Anticommutation bounds for the Γ model on a 10-site fragment of the honeycomb lattice

With Pauli matrices X, Y, Z on 10 sites, H is the sum of
−YᵢZⱼ − ZᵢYⱼ on i–j = 2–3, 4–5, 6–10
−XᵢZⱼ − ZᵢXⱼ on i–j = 4–8, 5–9, 6–7
−XᵢYⱼ − YᵢXⱼ on i–j = 1–4, 2–5, 3–6, 9–10
Bound its lowest eigenvalue E₀.

Bounds, including those on the stars' eigenvalues, are rounded outwards (lower ones down, upper ones up). Percentages come from the printed bounds.

The 20 terms alone give E₀ ≥ −20×1 = −20. If strings P anticommute in pairs, (Σ cP)² = Σ c². Split H into such groups, and add up their minima:
  −Y₂Z₃ − X₂Y₅ ≥ −√2
  −Z₂Y₃ − Y₂X₅ ≥ −√2
  −Y₄Z₅ − Z₄X₈ − Y₁X₄ ≥ −√3
  −Z₄Y₅ − X₄Z₈ − X₁Y₄ ≥ −√3
  −Y₆Z₁₀ − Z₆X₇ − Y₃X₆ ≥ −√3
  −Z₆Y₁₀ − X₆Z₇ − X₃Y₆ ≥ −√3
  −X₅Z₉ − X₉Y₁₀ ≥ −√2
  −Z₅X₉ − Y₉X₁₀ ≥ −√2
So E₀ ≥ −4×√2 − 4×√3 ≥ −12.586.

Or split H into stars, each with half of each of one site's bonds. Their lowest eigenvalues are at least −1 for {1,7,8}, −1.367 for {2,3,9,10} and −1.708 for {4,5,6}, so E₀ ≥ −13.592.

From above, take a stabilizer state with Y₂Z₃ = Z₂Y₃ = Y₆Z₁₀ = Z₆Y₁₀ = X₄Z₈ = X₅Z₉ = Z₅X₉ = Y₁X₄ = +1. The other 12 terms average 0, as each anticommutes with one of these (Y₄Z₅ with X₄Z₈, Z₄Y₅ with X₄Z₈, Z₄X₈ with Y₁X₄, X₆Z₇ with Y₆Z₁₀, Z₆X₇ with Y₆Z₁₀, X₁Y₄ with X₄Z₈, X₂Y₅ with Y₂Z₃, Y₂X₅ with Z₂Y₃, …). So E₀ ≤ −8×1 = −8.

Diagonalization certifies −11.29906 ≤ E₀ ≤ −11.29905. Relative to that upper bound, the groups are 11% off, the stars 20% and the stabilizer state 29%. A moment bound minimizes ⟨H⟩ requiring only ⟨O†O⟩ ≥ 0, for O in the span of 1 and:
  the 30 single Paulis (405 moments after symmetry): no gain over −20
  the 20 terms, knowing only which anticommute (Lovász): E₀ ≥ −12.526, 11% off
  the terms, with their true products (171 moments): E₀ ≥ −12.526, 11% off
  + all strings on a site or bond (2997 moments, 8 s): E₀ ≥ −11.754, 4.0% off
  + products of touching terms (4685 moments, 23 s): E₀ ≥ −11.545, 2.2% off

Uncertified means of each type of term:
term | Lovász | last relaxation | a ground state
YZ | 0.623 | 0.518 | 0.503
ZY | 0.623 | 0.539 | 0.521
XZ | 0.600 | 0.621 | 0.623
ZX | 0.600 | 0.633 | 0.655
XY | 0.648 | 0.569 | 0.547
YX | 0.648 | 0.584 | 0.552